A sum of squares for free fermions on a graph of six sites and eleven bonds

The c are fermion operators, and n = c†c. There are N particles. Enclose the lowest eigenvalue E₀ of
  (a) H = 4n₁ + 3n₅ + 4n₆ + (2c†₁c₂ + 2c†₁c₃ + 2c†₁c₄ + 2c†₁c₅ − 2c†₂c₅ + 2c†₂c₆ − 2c†₃c₅ + 2c†₃c₆ − 2c†₄c₅ + 2c†₄c₆ + 2c†₅c₆ + h.c.); N = 4
  (b) H = −3n₁ − 3n₆ − (3c†₁c₂ + 3c†₁c₃ + 3c†₁c₄ + c†₁c₅ − 2c†₂c₅ + 3c†₂c₆ − 2c†₃c₅ + 3c†₃c₆ − 2c†₄c₅ + 3c†₄c₆ + c†₅c₆ + h.c.); N = 3

Bounds are rounded outwards (lower ones down, upper ones up). Unless stated otherwise, percentages come from the rounded numbers as printed.

(a) The aim is to write the energy as a constant plus squares A†A, whose means cannot be negative. H is unchanged by complex conjugation and the site permutations (2 3 4), (1 6) and (2 3). Average the ground state over the group that these generate, and write ≃ between operators that then have equal means. Then H ≃ 8n₁ + 3n₅ + 24c†₁c₂ + 8c†₁c₅ − 12c†₂c₅. Take
  A₁ = 3c₁ + 2c₂ + 2c₃ + 2c₄ + c₅ + 3c₆
    A₁†A₁ = 9n₁ + 4n₂ + 4n₃ + 4n₄ + n₅ + 9n₆ + (6c†₁c₂ + 6c†₁c₃ + 6c†₁c₄ + 3c†₁c₅ + 9c†₁c₆ + 4c†₂c₃ + 4c†₂c₄ + 2c†₂c₅ + 6c†₂c₆ + 4c†₃c₄ + 2c†₃c₅ + 6c†₃c₆ + 2c†₄c₅ + 6c†₄c₆ + 3c†₅c₆ + h.c.) ≃ 18n₁ + 12n₂ + n₅ + 72c†₁c₂ + 12c†₁c₅ + 18c†₁c₆ + 24c†₂c₃ + 12c†₂c₅
  A₂ = 2c†₁ − c†₃ − 16c†₄ − 6c†₅ + 7c†₆
    A₂†A₂ = 346 − 4n₁ − n₃ − 256n₄ − 36n₅ − 49n₆ + (2c†₁c₃ + 32c†₁c₄ + 12c†₁c₅ − 14c†₁c₆ − 16c†₃c₄ − 6c†₃c₅ + 7c†₃c₆ − 96c†₄c₅ + 112c†₄c₆ + 42c†₅c₆ + h.c.) ≃ 346 − 53n₁ − 257n₂ − 36n₅ + 306c†₁c₂ + 108c†₁c₅ − 28c†₁c₆ − 32c†₂c₃ − 204c†₂c₅
  (Σn − 4) ≃ −4 + 2n₁ + 3n₂ + n₅, whose mean is 0
Let W = A₁†A₁ + A₂†A₂ + 82(Σn − 4), and compare it with the energy term by term:
operator | coefficient in W | in 16H
c†₁c₂ | 72 + 306 = 378 | 384
c†₁c₅ | 12 + 108 = 120 | 128
c†₂c₅ | 12 − 204 = −192 | −192
n₁ | 18 − 53 + 82·2 = 129 | 128
n₅ | 1 − 36 + 82 = 47 | 48
c†₁c₆ | 18 − 28 = −10 | 0
n₂ | 12 − 257 + 82·3 = 1 | 0
c†₂c₃ | 24 − 32 = −8 | 0
1 | 346 + 82·(−4) = 18 | 0
So 16H ≃ W − 18 − n₁ − n₂ + n₅ + 6c†₁c₂ + 8c†₁c₅ + 10c†₁c₆ + 8c†₂c₃. As ⟨W⟩ ≥ 0 and products of n's have means in [0, 1] and the other terms in [−½, ½], E₀ ≥ (−18 − 1 − 1 − 3 − 4 − 5 − 4)/16 = −9/4 = −2.25.

For an upper bound, take the state (unnormalized; a ket lists its sites' occupations, and its own creation operators stand in the order of those sites):
  5|111100⟩ + 2|111010⟩ − 3|111001⟩ − 2|110110⟩ + 3|110101⟩ + 2|101110⟩ − 3|101101⟩ + 5|011101⟩ + 2|011011⟩ − 2|010111⟩ + 2|001111⟩ on sites 1, 2, 3, 4, 5 and 6, with ⟨c†₁c₂⟩ = ⟨c†₁c₃⟩ = ⟨c†₁c₄⟩ = ⟨c†₂c₆⟩ = ⟨c†₃c₆⟩ = ⟨c†₄c₆⟩ = −15/101, ⟨c†₁c₅⟩ = ⟨c†₅c₆⟩ = −18/101, ⟨c†₂c₅⟩ = ⟨c†₃c₅⟩ = ⟨c†₄c₅⟩ = 20/101, ⟨n₁⟩ = ⟨n₆⟩ = 64/101, ⟨n₅⟩ = 24/101
This gives 24·(−15/101) + 8·(−18/101) − 12·(20/101) = −744/101 from the hopping and 8·(64/101) + 3·(24/101) = 584/101 from the site terms. So ⟨H⟩ = −160/101 ≤ −1.5841.

Hence −2.25 ≤ E₀ ≤ −1.5841, a gap of 9.0% of the energy that the trial state gains by hopping (7.366). Numerically (uncertified) E₀ ≈ −1.6005, so the lower bound has 98% of the slack. Of the unrounded lower bound's slack in the ground state, in shares rounded to add up, the squares in turn hold 7%, 1%, and the leftover terms 92%.

(b) Average as before. Then H ≃ −6n₁ − 36c†₁c₂ − 4c†₁c₅ + 12c†₂c₅. Take
  A₁ = c₁ − c₂ − c₃ − c₄ − c₅ + c₆
    A₁†A₁ = n₁ + n₂ + n₃ + n₄ + n₅ + n₆ − (c†₁c₂ + c†₁c₃ + c†₁c₄ + c†₁c₅ − c†₁c₆ − c†₂c₃ − c†₂c₄ − c†₂c₅ + c†₂c₆ − c†₃c₄ − c†₃c₅ + c†₃c₆ − c†₄c₅ + c†₄c₆ + c†₅c₆ + h.c.) ≃ 2n₁ + 3n₂ + n₅ − 12c†₁c₂ − 4c†₁c₅ + 2c†₁c₆ + 6c†₂c₃ + 6c†₂c₅
  A₂ = 4c†₁ + 2c†₂ + 2c†₃ + 2c†₄ − c†₅ + c†₆
    A₂†A₂ = 30 − 16n₁ − 4n₂ − 4n₃ − 4n₄ − n₅ − n₆ − (8c†₁c₂ + 8c†₁c₃ + 8c†₁c₄ − 4c†₁c₅ + 4c†₁c₆ + 4c†₂c₃ + 4c†₂c₄ − 2c†₂c₅ + 2c†₂c₆ + 4c†₃c₄ − 2c†₃c₅ + 2c†₃c₆ − 2c†₄c₅ + 2c†₄c₆ − c†₅c₆ + h.c.) ≃ 30 − 17n₁ − 12n₂ − n₅ − 60c†₁c₂ + 10c†₁c₅ − 8c†₁c₆ − 24c†₂c₃ + 12c†₂c₅
  A₃ = c†₅ + c†₆
    A₃†A₃ = 2 − n₅ − n₆ − (c†₅c₆ + h.c.) ≃ 2 − n₁ − n₅ − 2c†₁c₅
Let W = 4A₁†A₁ + A₂†A₂ + 3A₃†A₃:
operator | in W | in 3H
c†₁c₂ | 4·(−12) − 60 = −108 | −108
c†₁c₅ | 4·(−4) + 10 + 3·(−2) = −12 | −12
c†₂c₅ | 4·6 + 12 = 36 | 36
n₁ | 4·2 − 17 + 3·(−1) = −12 | −18
c†₁c₆ | 4·2 − 8 = 0 | 0
n₂ | 4·3 − 12 = 0 | 0
c†₂c₃ | 4·6 − 24 = 0 | 0
n₅ | 4 − 1 + 3·(−1) = 0 | 0
1 | 30 + 3·2 = 36 | 0
So 3H ≃ W − 36 − 6n₁. Thus E₀ ≥ (−36 − 6)/3 = −14.

For an upper bound, take the state:
  |110010⟩ + |110001⟩ + |101010⟩ + |101001⟩ + |100110⟩ + |100101⟩ − 3|100011⟩ − |010011⟩ − |001011⟩ − |000111⟩ on sites 1, 2, 3, 4, 5 and 6, with ⟨c†₁c₂⟩ = ⟨c†₁c₃⟩ = ⟨c†₁c₄⟩ = ⟨c†₁c₅⟩ = ⟨c†₂c₆⟩ = ⟨c†₃c₆⟩ = ⟨c†₄c₆⟩ = ⟨c†₅c₆⟩ = 1/6, ⟨c†₂c₅⟩ = ⟨c†₃c₅⟩ = ⟨c†₄c₅⟩ = −1/6, ⟨n₁⟩ = ⟨n₆⟩ = 5/6
This gives −40·(1/6) + 12·(−1/6) = −26/3 from the hopping and −6·(5/6) = −5 from the site terms. So ⟨H⟩ = −41/3 ≤ −13.6666.

Hence −14 ≤ E₀ ≤ −13.6666, a gap of 3.8% of the energy that the trial state gains by hopping (8.667). Numerically E₀ ≈ −13.6820, so the lower bound has 95% of the slack. The squares hold 3%, 2%, under 1%, and the leftover terms 95%.